The vertical singlet–triplet gap of pentalene, by partitioning

Pentalene, C₈H₆, has the SMILES C1=CC2=CC=CC2=C1, whose order numbers its heavy atoms. It is held planar, with these (y, z) in Å and their images under (y, z) → (−y, −z): C1 (−0.07, 2.17), C2 (−1.18, 1.40), C3 (−0.73, 0), C4 (−1.14, −1.30). Hydrogens lie on the outer bisectors, with C–H = 1.09 Å. Ĥ is the Coulomb Hamiltonian of 8 π electrons (46 more are frozen) in 8 orbitals: π₁² π₂² π₃² π₄² of Hartree–Fock (RHF) in cc-pVDZ, and the 4 virtual π combinations closest to the STO-3G space. Its rounded integrals define a finite-basis problem, not the continuum one. Energies are in mEh, with totals counted from E(RHF) = −306.369 Eh. The Fock levels are π₁ −526 (21% each on C3 and C7), π₂ −411 (25% each on C1 and C5), π₃ −328 (24% each on C4 and C8), π₄ −273 (19% each on C1 and C5), π₅ 106 (21% each on C4 and C8), π₆ 315 (25% each on C1 and C5), π₇ 404 and π₈ 419 (32% each on C3 and C7). Percentages are uncertified weights of orbitals on atoms and, below, of vectors in excitations i → a of the RHF determinant (only the largest are listed). The active orbitals are then relaxed to minimize the mean energy of the two states below (CASSCF), and keep their names.

Bound G = E(triplet) − E(singlet) between the lowest states of each spin in these orbitals (labels in C₂h), from growing sets of perturbatively selected configurations. Bounds are rounded outwards. Widths are taken from the printed bounds; other table entries, intermediate steps and diagnostics use unrounded values.

As an exception, the bounds on G come from the printed bounds on the two energies. The Ritz bound U is rounded up.

Each set starts from the heaviest configuration in its spin's lowest state, as found by an untimed diagonalization. The kept configurations give a Ritz bound U, with residual r. Replacing Ĥ's block among the others by anything smaller gives a lower bound, as a small Schur complement. Two choices are a flat floor q, and a scaled diagonal U + κ(D − U), with D each configuration's mean energy. The best q and κ are found from that whole block, and proved by Cholesky factorizations. For small r, the scaled bound is usually about U − e₂/κ, where e₂ = Σr²/(D − U) is the second-order correction.

The singlet (900 ¹Ag states) starts from RHF's occupations. Left outside is a state that is 42% π₄ → π₅, too low for a useful κ. With a residual norm of 269.35 and q = −15, the flat bound is −6.06 − √(8.94² + 269.35²) ≈ −275.6.
kept | ms | U | ‖r‖ | q | flat bound | e₂ | κ | scaled bound | state that limits κ
1 | 250 | 2.9 | 269 | −15 | −275.6 | – | – | – | 42% π₄ → π₅
5 | 780 | −18.8 | 260 | 32 | −263.6 | 80.5 | 0.20 | −213.2 | 69% π₄ → π₅
20 | 480 | −61.1 | 205 | 44 | −233.7 | 41.7 | 0.32 | −165.8 | 20% π₂ π₃ → π₅²
67 | 430 | −99.0 | 118 | 296 | −142.6 | 9.62 | 0.42 | −126.1 | 17% π₃ π₄² → π₅² π₆
175 | 560 | −106.2 | 85.3 | 320 | −128.3 | 4.45 | 0.51 | −116.3 | 3.9% π₂ π₄² → π₅² π₈
405 | 930 | −110.5 | 42.3 | 348 | −115.5 | 0.961 | 0.63 | −112.2 | 3.0% π₁ π₂² → π₆ π₇ π₈
With 175 kept, the scaled bound is 4.6 under the uncertified −111.663, and the flat one 17. Plain U − e₂ is no bound: with 5 kept it gives −99.3, above that −111.663.

The triplet (1168 ³Ag states) starts from π₄ → π₅. Its largest second-order terms are 11.1 (π₂ → π₆), 7.14 (π₂ π₃ → π₅²) and 5.48 (π₃ → π₈). With a residual norm of 246.90 and q = 100, the flat bound is 79.96 − √(20.04² + 246.90²) ≈ −167.8.
kept | ms | U | ‖r‖ | q | flat bound | e₂ | κ | scaled bound | state that limits κ
1 | 1200 | 60.0 | 247 | 100 | −167.8 | 101 | 0.10 | −155.0 | 30% π₁ → π₅
7 | 990 | 35.4 | 234 | 145 | −156.2 | 73.1 | 0.24 | −127.5 | 13% π₁ π₄ → π₅²
24 | 1800 | 4.9 | 200 | 209 | −127.1 | 43.1 | 0.32 | −100.7 | 14% π₃ π₄² → π₅² π₆
80 | 920 | −22.1 | 149 | 248 | −105.3 | 20.2 | 0.41 | −74.5 | 14% π₄² → π₅ π₇
227 | 1400 | −40.2 | 93.1 | 289 | −77.3 | 6.21 | 0.51 | −55.0 | 3.7% π₂ π₃ π₄ → π₅ π₇²
526 | 2100 | −46.3 | 49.7 | 325 | −55.2 | 1.50 | 0.65 | −48.9 | 2.7% π₁ π₃² π₄ → π₅ π₆² π₇
With 227 kept, the scaled bound is 6.9 under the uncertified −48.094, and the flat one 29. Plain U − e₂ is no bound: with 1 kept it gives −41.0, above that −48.094. Ignoring the signs outside the kept 227, as Gershgorin's discs do, would cut κ from 0.51 to −0.79.

Factorizations show that no other symmetry of either spin in this space falls below its bound. Row by row, with the better lower bound, G lies in [−157.9, 335.6], [−108.7, 248.6], [−39.6, 170.7], [24.5, 104.0], [51.2, 76.1] and [61.6, 65.9]. The last is [1.67, 1.80] eV, with a width of 6.8% of the uncertified |G| = 63.57 mEh. In this space the singlet is lower, as row 4 is the first to show.